Weighted clusters for the spin-1/2 J–Q model on a partly triangle-decorated triakis triangular lattice, J = (1, 0.3, 1), Q = 1

Spins 1/2 sit on the infinite triakis triangular lattice with an extra site joined to both ends of each bond of one kind. Its 2D cell has six sites (A, B1, B2, C1 to C3), and A(1,0) is A shifted by (1,0) cells. Each cell's 15 bonds form three symmetry classes:
class 1, J₁ = 1: A–A(1,0), A–A(0,1), A–A(1,−1) (original bonds, making a connected net)
class 2, J₂ = 0.3: A–C1, A–C1(0,1), A–C2, A–C2(−1,1), A–C3, A–C3(−1,0) (making a connected net)
class 3, J₃ = 1: A–B1, A–B1(−1,0), A–B1(0,−1), A–B2, A–B2(1,0), A–B2(0,1) (original bonds, making a connected net)
H = Σ J Sᵢ·Sⱼ − Q Σ R counts each bond once, with Q = 1 and ħ = 1. Each cell has a term R on the rings A–A(0,1)–A(1,0)–B2(1,0), A–A(0,1)–B2(1,1)–A(1,0), A–A(1,−1)–A(1,0)–B1, A–A(1,−1)–B1(1,−1)–A(1,0), A–A(1,0)–A(0,1)–B2(0,1) and A–A(1,0)–A(1,−1)–B1(0,−1). On a ring 1–2–3–4, R = Π₁₂Π₃₄ + Π₁₄Π₂₃, with the singlet projector Πᵢⱼ = 1/4 − Sᵢ·Sⱼ. Bound the ground-state energy per site, e.

Bounds are rounded outwards (lower ones down, upper ones up). Gaps and percentages come from the printed numbers.

Let c₁, c₂, c₃ be the means of ⟨S·S⟩ over each class and r that of ⟨R⟩ over the rings. Then e = 0.5 c₁ + 0.3 c₂ + c₃ − r. One bond has S·S = −3/4, 1/4 at total spin 0, 1, with levels −0.75, 0.25 in classes 1 and 3; −0.225, 0.075 in class 2. R lies between 0 and 3/2. Term by term, e ≥ −(3/2) × 0.75 − 0.225 − 1.5 = −2.8500.

Any state bounds e from above. These repeat a unit along the given cell vectors, perhaps with commuting or disjoint gates on top, so that interval arithmetic can evaluate them on the infinite lattice.
optimized unit | repeated by | e ≤
18 unentangled spins | (1,1) (1,−2) | −0.4855
one 16-site and two 1-site clusters | (1,1) (1,−2) | −0.5575
one 16-site and two 1-site clusters joined by one 4-site gate | (1,1) (1,−2) | −0.5844

For Anderson's cluster bound, spread one cell's total couplings, 3 for c₁, 1.8 for c₂, 6 for c₃ and −6 for r, over the matching terms in a cluster, to make an operator W. Averaged over its symmetry copies, ⟨W⟩ = 6e in the ground state, so e ≥ λ/6 for its lowest eigenvalue λ. The weights can be tuned, and other terms added with weights that cancel over equivalent places, since neither changes that average. These are six of 50 clusters tried with tuned weights, each the best trade-off of bound and simplicity in its size range, except V, picked as a weaker contrast:
I, a triangle with four of its 28 neighbours: A, B1, A(0,1), A(1,0), C1(0,1), B2(1,0), B2(1,1)
II, A with eight of its 18 neighbours: A, C3(−1,0), A(−1,0), B2, B1(−1,0), A(0,−1), A(−1,1), B1(0,−1), B2(0,1)
III, A with ten of its 18 neighbours: A, C3(−1,0), A(−1,0), B2, B1(−1,0), A(0,−1), A(−1,1), B1(0,−1), B2(0,1), A(0,1), A(1,−1)
IV, A with twelve of its 18 neighbours: A, C3(−1,0), A(−1,0), B2, B1(−1,0), A(0,−1), A(−1,1), B1(0,−1), B2(0,1), A(0,1), A(1,−1), A(1,0), C3
V, B1 with its three neighbours and nine further sites: B1, A, A(1,0), A(0,1), B2(1,0), B2(0,1), B2(1,1), A(1,1), A(1,−1), A(−1,1), C3, C1(0,1), C2(0,1)
VI, A with 14 of its 18 neighbours: A, C3(−1,0), A(−1,0), B2, B1(−1,0), A(0,−1), A(−1,1), B1(0,−1), B2(0,1), A(0,1), A(1,−1), A(1,0), C3, B1, B2(1,0)

The table has certified lower bounds on e, with the number of free weights in brackets. The gap is from a row's best bound to the best trial state's energy, relative to 0.4594, that state's depth below the infinite-temperature energy −0.125.
cluster | sites | bonds by class | equal weights | tuned weights | added pair terms | added four-site terms | gap | seconds
I | 7 | 3+2+7 | −1.2959 | −0.9696 (4) | none free | −0.9607 (10) | 82% | 0.1
II | 9 | 5+2+10 | −1.0701 | −0.8729 (8) | −0.8719 (10) | −0.8177 (50) | 51% | 0.8
III | 11 | 9+2+12 | −0.9564 | −0.8155 (12) | −0.8119 (19) | not run | 50% | 0.6
IV | 13 | 12+4+12 | −0.9255 | −0.7852 (17) | −0.7804 (32) | not run | 43% | 3
V | 13 | 9+6+12 | −0.8920 | −0.8186 (4) | −0.8147 (7) | −0.7977 (35) | 46% | 17
VI | 15 | 12+4+18 | −0.8511 | −0.7387 (10) | −0.7380 (19) | not run | 33% | 15
On VI, tuned weights close 42% of the gap from −0.8511 and added pair terms 0.26%.

Number the sites of VI from 1 to 15. Each row's terms share its weight evenly.
for | terms | equal weight | mean in a ground state of that W | tuned weight
c₁ | 1–3, 1–12 | 0.5 | 0.030 | 1.75
c₁ | 1–6, 1–7, 1–10, 1–11 | 1 | −0.014 | 2.63
c₁ | 3–6, 3–7, 10–12, 11–12 | 1 | −0.322 | −0.98
c₁ | 6–11, 7–10 | 0.5 | −0.477 | −0.4
c₂ | 1–2, 1–13 | 0.9 | −0.055 | 1.11
c₂ | 2–3, 12–13 | 0.9 | −0.419 | 0.69
c₃ | 1–4, 1–5, 1–14, 1–15 | 4/3 | −0.304 | 2.28
c₃ | 1–8, 1–9 | 2/3 | −0.287 | 1.13
c₃ | 3–4, 3–5, 12–14, 12–15 | 4/3 | −0.093 | 0.85
c₃ | 4–6, 5–7, 10–14, 11–15 | 4/3 | −0.082 | 0.94
c₃ | 6–8, 7–9, 8–11, 9–10 | 4/3 | −0.041 | 0.8
r | 1–10–12–15, 1–11–12–14, 3–6–1–5, 3–7–1–4 | −2 | 0.519 | −2.28
r | 1–12–10–9, 1–12–11–8, 3–6–8–1, 3–7–9–1 | −2 | 0.472 | −1.92
r | 6–1–15–11, 6–11–1–4, 7–1–14–10, 7–10–1–5 | −2 | 0.626 | −1.8
Equal weights let c₃ be −0.304 on 1–4 but −0.041 on the equivalent 6–8. Tuning gives these two terms the weights 0.57 and 0.20, and both means become −0.167 in a mixture of the tuned W's lowest states. For total Sᶻ = 3/2, 5/2, 7/2, 9/2, 11/2, W's lowest levels are −4.4320, −4.4320, −4.4320, −3.8769, −2.9774, and no other sector goes below the least of them. With these rounded weights, interval Cholesky factorization proves W ≥ −4.4320, so e ≥ −0.7387.

The best lower bound is the table's entry for VI with added pair terms, whose certificate isn't printed. So −0.7380 ≤ e ≤ −0.5844, which is 0.0989 to 0.2525 below the unentangled state's −0.4855.
uncertified mean | optimum of cluster VI | best trial state | difference × coefficient in e
c₁ | −0.1216 | −0.1146 | 0.0035
c₂ | −0.1331 | −0.0879 | 0.0136
c₃ | −0.1668 | −0.1171 | 0.0497
r | 0.4704 | 0.3837 | 0.0867
The last column adds up to 0.1535, which differs from cluster VI's gap of 0.1536 owing to rounding.

Retuning cluster IV, without added terms, at other values of Q gives these bounds, beside its uncertified means:
Q | e ≥ | c₁ | c₂ | c₃ | r
0.25 | −0.4265 | −0.08 | −0.21 | −0.22 | 0.42
0.5 | −0.5391 | −0.11 | −0.18 | −0.19 | 0.47
0.75 | −0.6603 | −0.12 | −0.16 | −0.18 | 0.49
1.25 | −0.9121 | −0.12 | −0.13 | −0.17 | 0.51
1.5 | −1.0401 | −0.12 | −0.13 | −0.17 | 0.51
2 | −1.2981 | −0.12 | −0.12 | −0.17 | 0.52
Used as a trial state at another Q, the original ground state has energy e + (−r)(Q − 1), which can't be below that row's bound. Since e ≤ −0.5844, Q = 2 gives r ≤ (−1.2981 + 0.5844)/(−1) ≤ 0.714 and Q = 0.25 gives r ≥ (−0.4265 + 0.5844)/0.75 ≥ 0.210.